Choosing N-representability conditions beyond P, Q and G: one Ar–F σ bond and four lone pairs of ArF⁺ at 1.40 Å

ArF⁺, with its nuclei 1.40 Å apart along z. We keep 10 electrons in 8 localized RHF/cc-pVDZ orbitals, and freeze the other 16. Filled in the mean field: 1 = s(F), 2 = σ(Ar–F), 3 = s(Ar), 4 = px(Ar), 5 = py(Ar). Empty: 6 = σ*(Ar–F), 7 = outer dxy(Ar), 8 = outer dx²−y²(Ar). Outer orbitals lie beyond the valence shells.

H = Σ h_pq E_pq + ½ Σ (pq|rs)(E_pq E_rs − δ_qr E_ps), where E_pq = a_p†a_q + b_p†b_q, and a and b annihilate up and down electrons. Our bounds are for this finite model, defined by these rounded integrals, with h_pq = h_qp, (pq|rs) = (qp|rs) = (rs|pq) and all others zero. Repulsion integrals under 10 were replaced by their mean field. All energies are in millihartree.
h11 = −5808, h22 = −6505, h33 = −5945, h44 = −5417, h55 = −5417, h66 = −5242, h77 = −4352, h88 = −4352, h12 = −510, h13 = 24, h16 = 347, h23 = −337, h26 = −51, h36 = −265
(11|11) = 977, (11|22) = 640, (11|33) = 287, (11|44) = 312, (11|55) = 312, (11|66) = 611, (11|77) = 311, (11|88) = 311, (22|22) = 842, (22|33) = 457, (22|44) = 488, (22|55) = 488, (22|66) = 694, (22|77) = 487, (22|88) = 487, (33|33) = 688, (33|44) = 612, (33|55) = 612, (33|66) = 483, (33|77) = 621, (33|88) = 621, (44|44) = 631, (44|55) = 560, (44|66) = 479, (44|77) = 612, (44|88) = 612, (55|55) = 631, (55|66) = 479, (55|77) = 612, (55|88) = 612, (66|66) = 640, (66|77) = 478, (66|88) = 478, (77|77) = 661, (77|88) = 620, (88|88) = 661
(12|12) = 50, (16|16) = 70, (23|23) = 28, (24|24) = 22, (25|25) = 22, (26|26) = 192, (34|34) = 131, (35|35) = 131, (36|36) = 64, (37|37) = 65, (38|38) = 65, (45|45) = 36, (46|46) = 26, (47|47) = 106, (48|48) = 106, (56|56) = 26, (57|57) = 106, (58|58) = 106, (67|67) = 14, (68|68) = 14, (78|78) = 20
(11|12) = −21, (11|16) = 68, (11|26) = −231, (11|36) = 69, (22|12) = 75, (22|13) = −17, (22|16) = −75, (22|23) = 49, (22|26) = −96, (22|36) = 92, (33|16) = −50, (33|23) = −14, (33|26) = 116, (33|36) = −43, (44|12) = 11, (44|16) = −48, (44|23) = 19, (44|26) = 101, (44|36) = 13, (44|38) = 47, (44|68) = 13, (55|12) = 11, (55|16) = −48, (55|23) = 19, (55|26) = 101, (55|36) = 13, (55|38) = −47, (55|68) = −13, (66|12) = 38, (66|13) = −10, (66|16) = −45, (66|23) = 20, (66|26) = −80, (66|36) = 49, (77|12) = 12, (77|13) = −10, (77|16) = −48, (77|23) = 21, (77|26) = 101, (77|36) = 17, (88|12) = 12, (88|13) = −10, (88|16) = −48, (88|23) = 21, (88|26) = 101, (88|36) = 17
(12|16) = −54, (12|26) = −27, (23|26) = 19, (23|36) = 38, (24|34) = 21, (24|46) = 23, (24|48) = 21, (24|57) = 21, (25|35) = 21, (25|47) = 21, (25|56) = 23, (25|58) = −21, (26|36) = −18, (27|67) = 11, (28|68) = 11, (34|46) = 24, (34|48) = 101, (34|57) = 101, (35|47) = 101, (35|56) = 24, (35|58) = −101, (37|45) = 47, (37|67) = 14, (38|68) = 14, (45|67) = 13, (46|48) = 25, (46|57) = 25, (47|56) = 25, (47|58) = −59, (48|57) = 59, (56|58) = −25

How cheaply can we bound the energy E of the lowest singlet to within 1.5? The variational 2-RDM (two-electron reduced density matrix) lower bound, or bootstrap, is a semidefinite program. Its unknowns are the one- and two-body moments (expectation values), and it minimizes ⟨H⟩ under conditions that the true state meets. The moments that it finds, the minimizer, need not be those of any state. They can be taken real, and averaged over spin rotations and the changes of orbitals' signs that leave H unchanged. We start with the sum rules ⟨N⟩ = 10, ⟨E_pq N⟩ = 10⟨E_pq⟩ and ⟨S²⟩ = 0, and with ⟨O†O⟩ ≥ 0 for every O that removes two electrons (the P condition), adds two (Q) or moves one (G). At each step we try further conditions, going on to larger ones, up to a limit, if none gains much. We shortlist them by their results, and from that list keep the cheapest that meets the target, or else the cheapest that gains at least half as much as the best.

For orbital 1, say, α1 = a1†a1, β1 = b1†b1, α1′ = 1 − α1, n1 = E11, m1 = 2 − n1, and s1 and d1 project on single and double occupation. A configuration lists the number of electrons in each orbital. The upper bound comes from a truncated configuration-interaction (CI) trial state, here CISD (up to two electrons moved from 22222000), at −36242.80. Its main configurations, with their weights rounded down, are 22222000 97.3%, 20222200 1.0%, 22211011 0.44%, 22220002 0.14%, 22202002 0.14%, 22220020 0.14%. We build several such states with the help of full CI, which is affordable here, and pick one with a small error. Full CI also guides the search, by showing how much is left to gain. Numbers are computed in floating point unless they are called proved. Proved bounds are rounded outwards. Unproved energies and gains can be off by 1 in their last digit, as we round them so that they add up. Working uses the printed numbers, an expectation value given without working uses the unrounded moments, and a 0 may be a small number rounded.

Step 1. P, Q and G give −36248.27, which leaves a gap of 5.47. We show a few of the moments, rounded, in units of 10⁻⁵. We mostly pick ones that differ a lot from the trial state's, or that a test below depends on.
moment | meaning | trial state | minimizer
m4n7 | holes in px(Ar) times electrons in outer dxy(Ar) | 1082 | 1560
m4n8 | holes in px(Ar) times electrons in outer dx²−y²(Ar) | 1082 | 1571
m5n7 | holes in py(Ar) times electrons in outer dxy(Ar) | 1082 | 1560
m5n8 | holes in py(Ar) times electrons in outer dx²−y²(Ar) | 1082 | 1571
n6n7 | electrons in σ*(Ar–F) times electrons in outer dxy(Ar) | 70 | 818
n6n8 | electrons in σ*(Ar–F) times electrons in outer dx²−y²(Ar) | 70 | 929
E74E85 | electrons from px(Ar) to outer dxy(Ar) and from py(Ar) to outer dx²−y²(Ar) | 11443 | 13307
Against the trial state, the minimizer changes the terms of H that move no electrons by +7.8. Among the others, it saves most on moving two electrons from px(Ar) and py(Ar) to outer dxy(Ar) and outer dx²−y²(Ar) (−4.4), then two electrons from px(Ar) and py(Ar) to σ*(Ar–F) and outer dxy(Ar) (−1.9).
With K = n6 + n7 + n8 electrons excited, ⟨K(K − 1)⟩/⟨K⟩ would be 1 for double excitations alone. It is 1.00 in the trial state and 1.63 in the minimizer, whose excitations come in larger bunches.

Erdahl's T1 condition is ⟨O†O + OO†⟩ ≥ 0 for any sum O of products of three annihilators. The three-body terms cancel. T2 is like T1, but for products of a creator followed by two annihilators. The negative eigenvalues of the whole T1 matrix, over spin orbitals, add up to −6492 in those units, with most weight on products of the orbitals 478 (13%), 578 (13%), 458 (5%) and 246 (5%). Those of T2 add up to −33699, led by 4†58 (3%), 5†48 (3%), 6†46 (3%) and 6†56 (3%).

To find the numbered tests, we scan thousands of simple inequalities at the minimizer, and pick a few that it breaks, favouring short ones with a large estimated gain.

(1) X = β4′ + α7 + α8 − α4′ − α5′ takes integer values, so X(X − 1) ≥ 0.
⟨½X(X − 1)⟩ = ⟨α4′ + α5′ − α4′β4′ + α4′α5′ − β4′α5′ − α4′α7 + β4′α7 − α4′α8 + β4′α8 − α5′α7 − α5′α8 + α7α8⟩ = 682 + 682 − 454 + 339 − 273 − 474 + 306 − 477 + 308 − 474 − 477 + 225 = −87, which is impossible. The trial state gives 58. Mixing in 87/145 ≈ 60% of the trial state would repair it, so alone it can close at most that much of the gap.

(2) This tests the amplitude for moving two electrons from py(Ar) and σ*(Ar–F) to px(Ar) and outer dxy(Ar) with the T1 operators u = a4a7a8, v = a4a6a7 and w = a5a6a8, writing (u,v) for ⟨u†v + vu†⟩.
(u,u) = ⟨α4α7α8 + α4′α7′α8′⟩ = ⟨α4′ − α4′α7 − α4′α8 + α7α8⟩ = 682 − 474 − 477 + 225 = −44, which is already impossible
(v,v) = ⟨α4α6α7 + α4′α6′α7′⟩ = ⟨α4′ − α4′α6 − α4′α7 + α6α7⟩ = 682 − 206 − 474 + 181 = 183
(w,w) = ⟨α5α6α8 + α5′α6′α8′⟩ = ⟨α5′ − α5′α6 − α5′α8 + α6α8⟩ = 682 − 206 − 477 + 210 = 209
(u,v) = ⟨a8†a6α4′ − a8†a6α7⟩ = 192 − 0 = 192
(u,w) = ⟨a4†a7†a6a5⟩ = −195
(v,w) = ⟨a5†a8†a7a4⟩ = −196
For O = 4u − v + w, (O,O) = 16(−44) + 183 + 209 − 8(192) + 8(−195) − 2(−196) = −3016, which is impossible. The trial state gives 121.

T2′ extends T2 by letting each of its two squares add its own single annihilators, on any of the same orbitals, to O. Braces limit O to some orbitals. Three sets in braces give the orbitals for each of O's three factors. We can ask that a few orbitals have a positive reduced density matrix, with only the electron numbers and spins that the other orbitals can complete. Its higher moments are new unknowns, shared with any other condition on those orbitals.
A condition's cost is its number of Lagrange multipliers: one for an equation or inequality, and r(r + 1)/2 for each spin block with r rows, which makes 6304 for P, Q and G. Its least eigenvalue is that of its matrix at the current minimizer, in the moments' units, with a row for each distinct product of operators. Its gain is the rise in the bound when we add it and solve again. A density matrix has a row for each allowed state. Higher moments are chosen to make the least eigenvalue as large as possible, even where kept conditions share them.
To search for good orbitals for a type of condition, we estimate the gains of many choices, solve with up to three of the most promising, and list the best. Other candidates may just take the orbitals of a numbered test. In all we solve with 11 conditions, and list 8.
condition | cost | least eigenvalue | gain
(1) alone | 1 | – | 0.12
(2) alone | 1 | – | 0.44
density matrix of {5,6,8} | 105 | −13 | 0.09
T1 on {4,5}{6,7}{6,8} | 126 | −176 | 1.23
T2 on {4,5}†{4,5}{7,8} | 172 | −150 | 1.37
T1 on {4,5,7,8} | 220 | −120 | 0.80
density matrices of {2,3,4}, {4,6,8}, {5,6,8} and {6,7,8} | 420 | −13 | 0.25
T2′ on {5,6,8} | 606 | −190 | 0.08
We keep T1 on {4,5}{6,7}{6,8}, and the gap falls to 4.24.

Step 2.
moment | meaning | trial state | minimizer
n6n7 | electrons in σ*(Ar–F) times electrons in outer dxy(Ar) | 70 | 2039
n6n8 | electrons in σ*(Ar–F) times electrons in outer dx²−y²(Ar) | 70 | 2039
n7n8 | electrons in outer dxy(Ar) times electrons in outer dx²−y²(Ar) | 448 | 1053
E74E85 | electrons from px(Ar) to outer dxy(Ar) and from py(Ar) to outer dx²−y²(Ar) | 11443 | 13449
E84E57 | electrons from px(Ar) to outer dx²−y²(Ar) and from outer dxy(Ar) to py(Ar) | 906 | 1093
⟨K(K − 1)⟩/⟨K⟩ is 2.47, against 1.00 in the trial state.

The negative eigenvalues of T1 add up to −6547, led by 466 (10%), 566 (10%), 227 (7%) and 228 (7%). Those of T2 add up to −44345, led by 6†27 (6%), 6†28 (6%), 2†46 (5%) and 2†56 (5%).

(3) This tests the amplitude for moving two electrons from px(Ar) and outer dxy(Ar) to py(Ar) and outer dx²−y²(Ar) with the T1 operators u = a3b4a7 and v = a3a5b8.
(u,u) = ⟨α3β4α7 + α3′β4′α7′⟩ = ⟨α7 + α3′β4′ − α3′α7 − β4′α7⟩ = 645 + 41 − 78 − 278 = 330
(v,v) = ⟨α3α5β8 + α3′α5′β8′⟩ = ⟨β8 + α3′α5′ − α3′β8 − α5′β8⟩ = 645 + 43 − 83 − 278 = 327
(u,v) = ⟨−a5†b8†b4a7⟩ = −364
For O = u + v, (O,O) = 330 + 327 + 2(−364) = −71, which is impossible. The trial state gives 110. So alone it can close at most 71/181 ≈ 39% of the gap.

(4) An orbital that is empty or doubly occupied acts as a spin ½ (Anderson's pseudospin), which adding a pair flips. W = ¼[(n7 − 1)(n8 − 1) + (E78² + E87²)] is a product of the pseudospins of outer dxy(Ar) and outer dx²−y²(Ar). It is ¼ or −¾ if neither is singly occupied, and otherwise 0. So W ≤ ¼(1 − s8).
⟨¼(1 − s8) − W⟩ = ⟨¼ n7 + ½ d8 − ¼ n7n8 − ½ E87²⟩ = ¼(1290) + ½(323) − ¼(1053) − ½(645) ≈ −102, which is impossible. The trial state gives 17.5.

Doublet or quartet limits O to that spin.
We solve with 11 conditions, and list 8.
condition | cost | least eigenvalue | gain
(3) alone | 1 | – | 0.15
density matrix of {7,8} | 15 | −51 | 0.01
(4) for every choice of orbitals | 56 | – | 0.01
density matrices of {2,5,6}, {2,6,7} and {2,6,8} | 315 | −39 | 0.12
quartet T2 on {4,5,6,7,8}†{4,7,8}{5,7,8} | 465 | −117 | 0.93
T2′ on {2,6,7} | 606 | −275 | 0.04
T1 on {3,4,5,7,8} | 875 | −106 | 1.02
T2 on {4,5,7,8}†{4,5}{4,7,8} | 1200 | −191 | 0.84
We keep quartet T2 on {4,5,6,7,8}†{4,7,8}{5,7,8}, and the gap falls to 3.31.

Step 3. The unit is now 10⁻⁴.
moment | meaning | trial state | minimizer
m2n6 | holes in σ(Ar–F) times electrons in σ*(Ar–F) | 454 | 484
m4n8 | holes in px(Ar) times electrons in outer dx²−y²(Ar) | 108 | 136
n6n7 | electrons in σ*(Ar–F) times electrons in outer dxy(Ar) | 7 | 171
n6n8 | electrons in σ*(Ar–F) times electrons in outer dx²−y²(Ar) | 7 | 171
E74E85 | electrons from px(Ar) to outer dxy(Ar) and from py(Ar) to outer dx²−y²(Ar) | 1144 | 1254
⟨K(K − 1)⟩/⟨K⟩ is 2.10, against 1.00 in the trial state.

The negative eigenvalues of T1 add up to −334, led by 466 (14%), 566 (14%), 458 (6%) and 228 (5%). Those of T2 add up to −2547, led by 6†28 (6%), 6†27 (6%), 2†46 (5%) and 2†56 (5%).

(5) X = α3′ + β6 − β2′ − β3′ takes integer values, so X(X − 1) ≥ 0.
⟨½X(X − 1)⟩ = ⟨β2′ + β3′ − β2′α3′ + β2′β3′ − β2′β6 − α3′β3′ + α3′β6 − β3′β6⟩ = 121.2 + 21.6 − 6 + 0 − 121.2 − 15.4 + 20.2 − 21.6 = −1.2, which is impossible. The trial state gives 0.36. So alone it can close at most 1.2/1.56 ≈ 77% of the gap.

(6) This tests the amplitude for moving two electrons from px(Ar) and outer dxy(Ar) to py(Ar) and outer dx²−y²(Ar) with the T1 operators u = a4a5b8, v = a4b4a7, w = a5b5a7 and x = a3b3a7.
(u,u) = ⟨α4α5β8 + α4′α5′β8′⟩ = ⟨β8 + α4′α5′ − α4′β8 − α5′β8⟩ = 62 + 25 − 26 − 26 = 35
(v,v) = ⟨α4β4α7 + α4′β4′α7′⟩ = ⟨α7 + α4′β4′ − α4′α7 − β4′α7⟩ = 62 + 41 − 42 − 26 = 35
(w,w) = ⟨α5β5α7 + α5′β5′α7′⟩ = ⟨α7 + α5′β5′ − α5′α7 − β5′α7⟩ = 62 + 41 − 42 − 26 = 35
(x,x) = ⟨α3β3α7 + α3′β3′α7′⟩ = ⟨α7 + α3′β3′ − α3′α7 − β3′α7⟩ = 62 + 15 − 5 − 5 = 67
(u,v) = ⟨−a5†b8†b4a7⟩ = −33
(u,w) = ⟨a4†b8†b5a7⟩ = −33
(u,x) = 0
(v,w) = ⟨a5†b5†b4a4⟩ = 28
(v,x) = ⟨a4†b4†b3a3⟩ = 21
(w,x) = ⟨a5†b5†b3a3⟩ = 21
For O = 3u + 2v + 2w − x, (O,O) = 9(35) + 4(35) + 4(35) + 67 + 12(−33) + 12(−33) − 6(0) + 8(28) − 4(21) − 4(21) = −74, which is impossible. The trial state gives 41. So alone it can close at most 74/115 ≈ 64% of the gap.

We solve with 19 conditions, and list 12. From a long list like this one we also drop some at random, but never the best of all.
condition | cost | least eigenvalue | gain
(6) alone | 1 | – | 0.19
(5) alone | 1 | – | 0.03
(6) with any coefficients | 10 | −4.7 | 0.22
density matrix of {2,6,8} | 105 | −2.3 | 0.04
(5) for every choice of orbitals | 168 | – | 0.03
density matrices of {2,3,4}, {2,3,5}, {2,6,7} and {2,6,8} | 420 | −2.3 | 0.34
T2′ on {2,6,8} | 606 | −14 | 0.01
quartet T2 on {4,5,7,8}†{4,6,7,8}{5,6,7,8} | 820 | −5.9 | 0.48
T1 on {3,4,5,7,8} | 875 | −6.6 | 0.43
density matrix of {4,5,7,8} | 902 | −0.13 | 0.50
quartet T2 on {3,4,5,7,8}†{4,7,8}{3,5,6,7,8} | 1830 | −5.4 | 0.47
T1 on {3,4,5,6,7,8} | 2695 | −9.0 | 0.70
We keep quartet T2 on {4,5,7,8}†{4,6,7,8}{5,6,7,8}, and the gap falls to 2.83.

Step 4.
moment | meaning | trial state | minimizer
m2n7 | holes in σ(Ar–F) times electrons in outer dxy(Ar) | 0 | 163
n6n7 | electrons in σ*(Ar–F) times electrons in outer dxy(Ar) | 7 | 218
n6n8 | electrons in σ*(Ar–F) times electrons in outer dx²−y²(Ar) | 7 | 218
E62² | a pair from σ(Ar–F) to σ*(Ar–F) | −1988 | −2060
E74E85 | electrons from px(Ar) to outer dxy(Ar) and from py(Ar) to outer dx²−y²(Ar) | 1144 | 1264
Against the trial state, the minimizer changes the terms of H that move no electrons by +6.01. Among the others, it saves most on moving two electrons from px(Ar) and py(Ar) to outer dxy(Ar) and outer dx²−y²(Ar) (−2.82), then a pair from σ(Ar–F) to σ*(Ar–F) (−1.38).
⟨K(K − 1)⟩/⟨K⟩ is 2.45, against 1.00 in the trial state.

The negative eigenvalues of T1 add up to −405, led by 466 (20%), 566 (20%), 228 (12%) and 227 (12%). Those of T2 add up to −3391, led by 6†28 (8%), 6†27 (8%), 2†46 (8%) and 2†56 (8%).

(7) This tests the amplitude for moving a pair from σ(Ar–F) to σ*(Ar–F) with the T1 operators u = a2b2a7, v = a4b5a6, w = b4a5a6 and x = a6b6a7.
(u,u) = ⟨α2β2α7 + α2′β2′α7′⟩ = ⟨α7 + α2′β2′ − α2′α7 − β2′α7⟩ = 63 + 108 − 42 − 39 = 90
(v,v) = ⟨α4β5α6 + α4′β5′α6′⟩ = ⟨α6 + α4′β5′ − α4′α6 − β5′α6⟩ = 168 + 15 − 58 − 56 = 69
(w,w) = ⟨β4α5α6 + β4′α5′α6′⟩ = ⟨α6 + β4′α5′ − β4′α6 − α5′α6⟩ = 168 + 15 − 56 − 58 = 69
(x,x) = ⟨α6β6α7 + α6′β6′α7′⟩ = ⟨1 − α6 − β6 − α7 + α6β6 + α6α7 + β6α7⟩ = 10000 − 168 − 168 − 63 + 159 + 54 + 55 = 9869
(u,v) = 0
(u,w) = 0
(u,x) = ⟨a6†b6†b2a2⟩ = −1030
(v,w) = ⟨−a4†b5†b4a5⟩ = 6
(v,x) = ⟨−a7†b6†b5a4⟩ = 148
(w,x) = ⟨a7†b6†b4a5⟩ = −148
For O = 9u − 2v + 2w + x, (O,O) = 81(90) + 4(69) + 4(69) + 9869 − 36(0) + 36(0) + 18(−1030) − 8(6) − 4(148) + 4(−148) = −2061, which is impossible. The trial state gives 4831. So alone it can close at most 2061/6892 ≈ 30% of the gap.

Occupation probabilities are only the diagonal of a density matrix: each pattern of up and down electrons on the orbitals gets a nonnegative probability.
We solve with 15 conditions, and list 10.
condition | cost | least eigenvalue | gain
(7) alone | 1 | – | 0.02
occupation probabilities of {2,6,7} | 36 | 0 | 0.00
quartet T2 on {2,6}†{4,5}{1,2,3,5,6,7,8} | 351 | −31 | 0.06
T2′ on {2,6,7} | 606 | −32 | 0.08
T2 on {2,5,6,7}†{2,6}{2,5,6,7,8} | 2486 | −55 | 0.06
T1 on {3,4,5,6,7,8} | 2695 | −5.8 | 0.41
T2′ on {1,2,6,7} | 2928 | −65 | 0.15
T1 on {4,7,8}{2,3,4,5,6,8}{2,3,5,6,7,8} | 4774 | −29 | 0.63
quartet T2 on {2,3,4,5,6}†{2,4,5,6,7,8}{3,4,5,6,7,8} | 5565 | −31 | 0.32
T1 on {2,3,4,5,6,7,8} | 6958 | −29 | 0.64
We keep T1 on {3,4,5,6,7,8}, and the gap falls to 2.42.

Step 5.
moment | meaning | trial state | minimizer
m2n7 | holes in σ(Ar–F) times electrons in outer dxy(Ar) | 0 | 149
m2n8 | holes in σ(Ar–F) times electrons in outer dx²−y²(Ar) | 0 | 149
n6n7 | electrons in σ*(Ar–F) times electrons in outer dxy(Ar) | 7 | 196
n6n8 | electrons in σ*(Ar–F) times electrons in outer dx²−y²(Ar) | 7 | 196
E74E85 | electrons from px(Ar) to outer dxy(Ar) and from py(Ar) to outer dx²−y²(Ar) | 1144 | 1226
⟨K(K − 1)⟩/⟨K⟩ is 2.28, against 1.00 in the trial state.

The negative eigenvalues of T1 add up to −335, led by 466 (20%), 566 (20%), 227 (11%) and 228 (11%). Those of T2 add up to −2778, led by 6†27 (8%), 6†28 (8%), 2†46 (7%) and 2†56 (7%).

(8) This tests the amplitude for moving two electrons from px(Ar) and py(Ar) to outer dxy(Ar) and outer dx²−y²(Ar) with the T1 operators u = a3a7a8, v = a2a7a8 and w = a3a4a5.
(u,u) = ⟨α3α7α8 + α3′α7′α8′⟩ = ⟨α3′ − α3′α7 − α3′α8 + α7α8⟩ = 20 − 5 − 5 + 17 = 27
(v,v) = ⟨α2α7α8 + α2′α7′α8′⟩ = ⟨α2′ − α2′α7 − α2′α8 + α7α8⟩ = 121 − 39 − 39 + 17 = 60
(w,w) = ⟨α3α4α5 + α3′α4′α5′⟩ = ⟨1 − α3′ − α4′ − α5′ + α3′α4′ + α3′α5′ + α4′α5′⟩ = 10000 − 20 − 67 − 67 + 3 + 3 + 21 = 9873
(u,v) = ⟨−a3†a2 + a3†a2α7 + a3†a2α8⟩ = −34 + 2 + 2 = −30
(u,w) = ⟨a7†a8†a5a4⟩ = 409
(v,w) = 0
For O = 20u + 9v − w, (O,O) = 400(27) + 81(60) + 9873 + 360(−30) − 40(409) − 18(0) = −1627, which is impossible. The trial state gives 4462.

We solve with 15 conditions, and list 12.
condition | cost | least eigenvalue | gain
(8) with any coefficients | 6 | −3.7 | 0.03
occupation probabilities of {2,6,7} | 36 | 0 | 0.00
T1 on {2,3}{4,7}{5,8} | 172 | −7.1 | 0.07
density matrix of {1,2,6,7} | 902 | −1.4 | 0.13
T2′ on {1,2,6,7} | 2928 | −55 | 0.08
quartet T2 on {1,3,4,5,6}†{2,4,5,6,7,8}{3,4,5,6,7,8} | 5565 | −2.8 | 0.13
T1 on {2,3,4,5,6,7,8} | 6958 | −19 | 0.23
quartet T2 on {1,3,4,5,6,7,8}†{2,4,5,6,7,8}{3,4,5,6,7,8} | 10878 | −5.4 | 0.40
all of T1 | 15792 | −38 | 0.38
T2 on {2,3,4,5,6}†{2,4,5,6,7,8}{2,4,5,6,7,8} | 19140 | −59 | 0.14
T2′ on {3,4,5,6,7,8} | 30201 | −46 | 0.77
T2 on {1,3,4,5,6,7,8}†{4,5,7,8}{2,3,4,5,6,7,8} | 47341 | −35 | 0.58
We keep quartet T2 on {1,3,4,5,6,7,8}†{2,4,5,6,7,8}{3,4,5,6,7,8}, and the gap falls to 2.02.

Step 6.
moment | meaning | trial state | minimizer
m4n6 | holes in px(Ar) times electrons in σ*(Ar–F) | 23 | 211
n6n7 | electrons in σ*(Ar–F) times electrons in outer dxy(Ar) | 7 | 198
n6n8 | electrons in σ*(Ar–F) times electrons in outer dx²−y²(Ar) | 7 | 198
E62² | a pair from σ(Ar–F) to σ*(Ar–F) | −1988 | −2061
E74E85 | electrons from px(Ar) to outer dxy(Ar) and from py(Ar) to outer dx²−y²(Ar) | 1144 | 1198
⟨K(K − 1)⟩/⟨K⟩ is 2.29, against 1.00 in the trial state.

The negative eigenvalues of T1 add up to −293, led by 466 (24%), 566 (24%), 228 (14%) and 227 (14%). Those of T2 add up to −2429, led by 6†27 (9%), 6†28 (9%), 2†46 (9%) and 2†56 (9%).

We solve with 8 conditions, and list 5.
condition | cost | least eigenvalue | gain
occupation probabilities of {2,6,7} | 36 | 0.01 | 0.00
density matrix of {1,2,6,7} | 902 | −1.4 | 0.16
T1 on {1,2,3,4,5,6,8} | 6958 | −37 | 0.08
T2′ on {3,4,5,6,7,8} | 30201 | −48 | 0.45
T2 on {1,2,4,5,6,7,8}†{2,4,5,6}{1,2,4,5,6,7,8} | 47341 | −99 | 0.14
We keep T2′ on {3,4,5,6,7,8}, and the gap falls to 1.57.

Step 7.
moment | meaning | trial state | minimizer
m2 | holes in σ(Ar–F) | 227 | 241
n6 | electrons in σ*(Ar–F) | 307 | 330
n6n7 | electrons in σ*(Ar–F) times electrons in outer dxy(Ar) | 7 | 22
E62² | a pair from σ(Ar–F) to σ*(Ar–F) | −1988 | −2051
E74E85 | electrons from px(Ar) to outer dxy(Ar) and from py(Ar) to outer dx²−y²(Ar) | 1144 | 1203
Against the trial state, the minimizer changes the terms of H that move no electrons by +4.72. Among the others, it saves most on moving two electrons from px(Ar) and py(Ar) to outer dxy(Ar) and outer dx²−y²(Ar) (−1.38), then a pair from σ(Ar–F) to σ*(Ar–F) (−1.21).

The negative eigenvalues of T1 add up to −8, led by 266 (39%), 166 (17%), 366 (13%) and 457 (2%). Those of T2 add up to −80, led by 2†27 (4%), 2†28 (4%), 1†23 (3%) and 2†26 (3%).

We solve with 6 conditions, and list 5.
condition | cost | least eigenvalue | gain
occupation probabilities of {2,3,6} | 36 | 0.01 | 0.00
density matrix of {1,2,6,7} | 902 | −0.02 | 0.00
T2 on {2,3,5,6}†{2,3,5,6}{1,2,3,5,6,8} | 9852 | −0.43 | 0.02
all of T1 | 15792 | −1.8 | 0.04
T2′ on {1,2,3,4,5,6} | 30201 | −2.1 | 0.08
The last addition has cut the gain of the density matrix of {1,2,6,7} from 0.16 to 0.00. We keep T2′ on {1,2,3,4,5,6}, and the gap falls to 1.49.

These seven additions cost 75386, and meet the target. Leaving out each addition in turn would lose 0.00, 0.00, 0.00, 0.00, 0.04, 0.20 and 0.08. So T1 on {3,4,5,6,7,8}, the costliest that the target can spare, could now be dropped, which would save 2695 and leave a gap of 1.49. For comparison, P, Q and G would leave 2.15 with all of T1 at a cost of 15792, or 1.22 with all of T2′ at a cost of 164856.

For the conditions that we kept, the Lagrange multipliers write H as a constant plus terms with nonnegative expectation values (a sum-of-squares certificate, too long to print). Rounding them and the trial state, checking in exact arithmetic and rounding the result outwards proves −36244.30 ≤ E ≤ −36242.80.
Evaluating the certificate in the trial state shows where the remaining gap is, rounded so as to add up: 0.03 in P, 0.19 in Q, 0.33 in G, 0.08 in quartet T2 on {1,3,4,5,6,7,8}†{2,4,5,6,7,8}{3,4,5,6,7,8}, 0.57 in T2′ on {3,4,5,6,7,8} and 0.29 in T2′ on {1,2,3,4,5,6}. The other conditions have under 0.01 each. Full CI gives −36243.93, so 1.13 of the gap is the trial state's own error.